Ground-state bootstrap of a loop of four Josephson junctions

Superconducting islands 1, 2 and 3 and the ground, 0, are joined by the junctions 1–2 (area 0.5), 1–3 (flux phase π), 2–0 and 3–0. A junction of the default area, 1, has capacitance C and Josephson energy 1, in units of e²/2C. H = 4nᵀc⁻¹n + V, where c is the capacitance matrix in units of C, nⱼ = −i ∂/∂φⱼ counts Cooper pairs, with no cut-off, and
  V = −cos φ₂ − cos φ₃ + cos(φ₁ − φ₃) − 0.5 cos(φ₁ − φ₂).
Bound the ground energy E₀ on both sides.

Bounds, including derived ones, are rounded outwards (lower ones down, upper ones up). Gaps and growth factors come from the printed numbers.

Here c = [1.5, −0.5, −1; −0.5, 1.5, 0; −1, 0, 2], so the charging energy is 4.8n₁² + 3.2n₁n₂ + 4.8n₁n₃ + 3.2n₂² + 1.6n₂n₃ + 3.2n₃². The ground state is invariant under (φ₁, φ₂, φ₃) → (−φ₁, −φ₂, −φ₃). For an angle θ, write i[H, θ] = 2κm with [θ, m] = i, and V′ = i[m, V]. The stationarity of m sin tθ is the recursion 2κt⟨m cos tθ m⟩ = ⟨V′ sin tθ⟩ − ½κt³⟨cos tθ⟩. For instance, at t = 1:
  θ = φ₁ − φ₃: κ = 3.2, m = 0.75n₁ + 0.25n₂ − 0.25n₃, V′ = 0.25 sin φ₂ − 0.25 sin φ₃ − sin(φ₁ − φ₃) + 0.25 sin(φ₁ − φ₂)
    ⟨m cos θ m⟩ = (−20 + 5⟨cos φ₁⟩ − 64⟨cos(φ₁ − φ₃)⟩ + 5⟨cos(φ₂ − φ₃)⟩ − 5⟨cos(φ₁ + φ₂ − φ₃)⟩ − 5⟨cos(φ₁ − 2φ₃)⟩ + 5⟨cos(φ₁ − φ₂ − φ₃)⟩ + 20⟨cos(2φ₁ − 2φ₃)⟩ − 5⟨cos(2φ₁ − φ₂ − φ₃)⟩)/256
  θ = φ₁ − φ₂: κ = 4.8, m = (2n₁ − n₂ + n₃)/3, V′ = (−2 sin φ₂ + 2 sin φ₃ − 2 sin(φ₁ − φ₃) + 3 sin(φ₁ − φ₂))/6
    ⟨m cos θ m⟩ = (15 + 10⟨cos φ₁⟩ − 144⟨cos(φ₁ − φ₂)⟩ − 10⟨cos(φ₂ − φ₃)⟩ − 10⟨cos(φ₁ − φ₂ + φ₃)⟩ + 10⟨cos(φ₁ − φ₂ − φ₃)⟩ − 10⟨cos(φ₁ − 2φ₂)⟩ + 10⟨cos(2φ₁ − φ₂ − φ₃)⟩ − 15⟨cos(2φ₁ − 2φ₂)⟩)/576

For a real periodic F, H is the local energy ε = (H exp F)/exp F plus a positive form in the operators ∂ⱼ − ∂ⱼF. Take
  F = 0.24 cos φ₂ + 0.24 cos φ₃ − 0.24 cos(φ₁ − φ₃) + 0.08 cos(φ₁ − φ₂)
  ∂₁F = 0.24 sin(φ₁ − φ₃) − 0.08 sin(φ₁ − φ₂)
  ∂₂F = −0.24 sin φ₂ + 0.08 sin(φ₁ − φ₂)
  ∂₃F = −0.24 sin φ₃ − 0.24 sin(φ₁ − φ₃)
  ε = −0.29184 + 0.01536 cos φ₁ − 0.232 cos φ₂ − 0.232 cos φ₃ + 0.232 cos(φ₁ − φ₃) − 0.116 cos(φ₁ − φ₂) + 0.09216 cos 2φ₂ + 0.04608 cos(φ₂ + φ₃) − 0.01536 cos(φ₂ − φ₃) + 0.09216 cos 2φ₃ − 0.04608 cos(φ₁ + φ₂ − φ₃) − 0.04608 cos(φ₁ − 2φ₃) + 0.03072 cos(φ₁ − φ₂ + φ₃) + 0.01536 cos(φ₁ − φ₂ − φ₃) + 0.03072 cos(φ₁ − 2φ₂) + 0.09216 cos(2φ₁ − 2φ₃) − 0.03072 cos(2φ₁ − φ₂ − φ₃) + 0.01536 cos(2φ₁ − 2φ₂)
A sum of squares proves ε ≥ −0.76, so E₀ ≥ −0.76.

At level L, an operator O combines products of up to L of V's exponentials, and of up to L − 1 with one nⱼ. Every state has ⟨O†O⟩ ≥ 0, and the ground state is stationary and has ⟨O†[H, O]⟩ ≥ 0 too. The least and greatest ⟨H⟩ that they allow bound E₀, by exactly checked semidefinite duals. The gap is from the lower bound to the best trial energy, relative to the energy gained from V, −E₀ ≈ 0.460.

L | operators | lower, from ⟨O†O⟩ alone | lower | upper | gap | seconds
1 | 12 | −0.744 | −0.526 | none | 0.14 | 0.06
2 | 62 | −0.4671 | −0.46059 | 1.454 | 0.0013 | 5

Trial states give E₀ ≤ −0.302 (a product state) and E₀ ≤ −0.46000 (all |nⱼ| ≤ 9). The bootstrap's upper bound can't pass about 0.54, the ground energy with n shifted by (0.5, 0.5, 0), whose commutators are the same. With constraints left out at level 2:

restriction | lower | distance from the best trial energy grows by
no exponential multiplies an nⱼ | −0.4694 | ×16
only multiples of one term's angle | −0.4634 | ×5.8
no product of two exponentials | −0.473 | ×22
no new operator uses φ₂ | −0.475 | ×25
no new operator uses φ₃ | −0.475 | ×25

The constraints bound other means too. The last two columns are uncertified.

mean of | certified at level 2, with ⟨H⟩ ≤ the trial energy | an optimum of ⟨O†O⟩ ≥ 0 at level 1 | product state
cos(φ₁ − φ₂) | [0.0652, 0.0742] | 0.077 | −0.0092
cos(φ₁ − φ₃) | [−0.284, −0.270] | −0.40 | −0.0095
cos φ₂ | [0.270, 0.284] | 0.40 | 0.28
cos φ₃ | [0.270, 0.284] | 0.40 | 0.30
n₁² | [0.0422, 0.0462] | 0.053 | 0.00052
n₁n₂ | [−0.00428, −0.00338] | −0.0054 | 0 within 10⁻⁴
n₃² | [0.0782, 0.0833] | 0.095 | 0.046

O = −sin φ₂ + sin φ₃ − sin(φ₁ − φ₃) − 0.3 sin(φ₁ − φ₂) has zero mean, ⟨O[H, O]⟩ ≤ 4.939 and ⟨O²⟩ ≥ 1.596, so E₁ − E₀ ≤ 3.095 (diagonalization gives 2.855). With a flux phase of 0 on junction 1–3 instead, level 2 and a trial state put E₀ in [−0.5012, −0.4994], lower by at least 0.0388. Second-order perturbation theory gives −0.4948, which is provably too low.